Moments of a positive wave function for a sextic potential in three dimensions

(a) A particle in three dimensions has H = −∇² + V with V = r⁶/4 − r⁴ − 6r² (ħ²/2m = 1). E₀ is its lowest energy with angular momentum ℓ = 1. Enclose E₀ by the method of Handy and Bessis, with no trial state.
(b) As in (a), with ℓ = 2.
(c) As in (a), with ℓ = 3.

Bounds are rounded outwards (lower ones down, upper ones up). Gaps and percentages come from the rounded numbers as printed.

(a) Writing ψ = rYf(r), with Y a spherical harmonic, makes f a radial function in 5 dimensions, with ∇²f = f″ + 4f′/r and weight r⁴.

The lowest eigenfunction f is positive, so μₙ = (r²ⁿ e^(r²/2 − r⁴/8), f) are moments of a positive measure; set μ₀ = 1. Moving H onto the test function gives Eμₙ = (H(r²ⁿ e^(r²/2 − r⁴/8)), f), which fixes each next moment.

Eμ₀ = −5μ₀ − 7μ₁/2 gives μ₁ = (−2E − 10)/7. Now μ₁ ≥ 0, that is E ≤ −5.

Eμ₁ = −10μ₀ − 9μ₁ − 3μ₂/2 gives μ₂ = (4E² + 56E + 40)/21. By Cauchy–Schwarz, μ₀μ₂ − μ₁² ≥ 0, that is 4E² + 68E − 5 ≥ 0. Its real zeros are near −17.0732 and 0.0732. It is negative on [−17.07, −5], so E₀ < −17.07.

Eμ₂ = −28μ₁ − 13μ₂ + μ₃/2 gives μ₃ = (8E³ + 216E² + 1200E − 640)/21. By Cauchy–Schwarz, μ₁μ₃ − μ₂² ≥ 0, that is −4E⁴ − 124E³ − 1071E² − 2290E + 1100 ≥ 0. Its real zeros are near −17.83685, −9.54, −4.03 and 0.401. It is negative for E ≤ −17.837, so E₀ > −17.837.

Eμ₃ = −54μ₂ − 17μ₃ + 5μ₄/2 gives μ₄ = (16E⁴ + 704E³ + 10176E² + 45568E − 17440)/105. By Cauchy–Schwarz, μ₂μ₄ − μ₃² ≥ 0, that is −4E⁶ − 212E⁵ − 3883E⁴ − 27508E³ − 45758E² + 133220E − 42900 ≥ 0. Its real zeros are near −20.3, −17.74754, −9.31, −7.16, 0.386 and 1.16. It is negative on [−17.747, −17.07], so E₀ < −17.747.

So −17.837 ≤ E₀ ≤ −17.747, a gap of 1.3% of the height above the bottom of the well (6.69). Numerically (uncertified) E₀ ≈ −17.7780. On the same scale the lower bound misses it by 0.88%, and the upper bounds −5.000, −17.070 and −17.747 by 191%, 11% and 0.46%.

(b) Writing ψ = r²Yf(r), with Y a spherical harmonic, makes f a radial function in 7 dimensions, with ∇²f = f″ + 6f′/r and weight r⁶.

Eμ₀ = −7μ₀ − 5μ₁/2 gives μ₁ = (−2E − 14)/5. Now μ₁ ≥ 0, that is E ≤ −7.

Eμ₁ = −14μ₀ − 11μ₁ − μ₂/2 gives μ₂ = (4E² + 72E + 168)/5. By Cauchy–Schwarz, μ₀μ₂ − μ₁² ≥ 0, that is 4E² + 76E + 161 ≥ 0. Its real zeros are near −16.5711 and −2.43. It is negative on [−16.57, −7], so E₀ < −16.57.

Eμ₂ = −36μ₁ − 15μ₂ + 3μ₃/2 gives μ₃ = (8E³ + 264E² + 2352E + 4032)/15. By Cauchy–Schwarz, μ₁μ₃ − μ₂² ≥ 0, that is −4E⁴ − 148E³ − 1749E² − 7098E − 8820 ≥ 0. Its real zeros are near −16.75982, −13.8, −4.04 and −2.35. It is negative for E ≤ −16.76, so E₀ > −16.76.

Eμ₃ = −66μ₂ − 19μ₃ + 7μ₄/2 gives μ₄ = (16E⁴ + 832E³ + 16320E² + 125952E + 219744)/105. By Cauchy–Schwarz, μ₂μ₄ − μ₃² ≥ 0, that is −4E⁶ − 252E⁵ − 5745E⁴ − 57636E³ − 243090E² − 340956E − 47628 ≥ 0. Its real zeros are near −24.3, −16.68150, −13.6, −5.81, −2.36 and −0.157. It is negative on [−16.681, −16.57], so E₀ < −16.681.

So −16.760 ≤ E₀ ≤ −16.681, a gap of 1.0% of the height above the bottom of the well (7.76). Numerically (uncertified) E₀ ≈ −16.7161. On the same scale the lower bound misses it by 0.57%, and the upper bounds −7.000, −16.570 and −16.681 by 125%, 1.9% and 0.45%.

(c) Writing ψ = r³Yf(r), with Y a spherical harmonic, makes f a radial function in 9 dimensions, with ∇²f = f″ + 8f′/r and weight r⁸.

Eμ₀ = −9μ₀ − 3μ₁/2 gives μ₁ = (−2E − 18)/3. Now μ₁ ≥ 0, that is E ≤ −9.

Eμ₁ = −18μ₀ − 13μ₁ + μ₂/2 gives μ₂ = (−4E² − 88E − 360)/3. By Cauchy–Schwarz, μ₀μ₂ − μ₁² ≥ 0, that is −4E² − 84E − 351 ≥ 0. Its real zeros are near −15.24342 and −5.76. It is negative for E ≤ −15.244, so E₀ > −15.244.

Eμ₂ = −44μ₁ − 17μ₂ + 5μ₃/2 gives μ₃ = (−8E³ − 312E² − 3888E − 13824)/15. By Cauchy–Schwarz, μ₁μ₃ − μ₂² ≥ 0, that is −4E⁴ − 172E³ − 2483E² − 13698E − 24948 ≥ 0. Its real zeros are near −18.2, −15.11860, −5.81 and −3.91. It is negative on [−15.118, −9], so E₀ < −15.118.

Eμ₃ = −78μ₂ − 21μ₃ + 9μ₄/2 gives μ₄ = (−16E⁴ − 960E³ − 24000E² − 259584E − 861408)/135. By Cauchy–Schwarz, μ₂μ₄ − μ₃² ≥ 0, that is −4E⁶ − 292E⁵ − 7887E⁴ − 99156E³ − 609990E² − 1893564E − 2646756 ≥ 0. Its real zeros are near −27.8, −18.5, −15.21786 and −5.79. It is negative on [−15.244, −15.218], so E₀ > −15.218.

So −15.218 ≤ E₀ ≤ −15.118, a gap of 1.1% of the height above the bottom of the well (9.31). Numerically (uncertified) E₀ ≈ −15.1662. On the same scale the lower bounds −15.244 and −15.218 miss it by 0.84% and 0.56%, and the upper bounds −9.000 and −15.118 by 66% and 0.52%.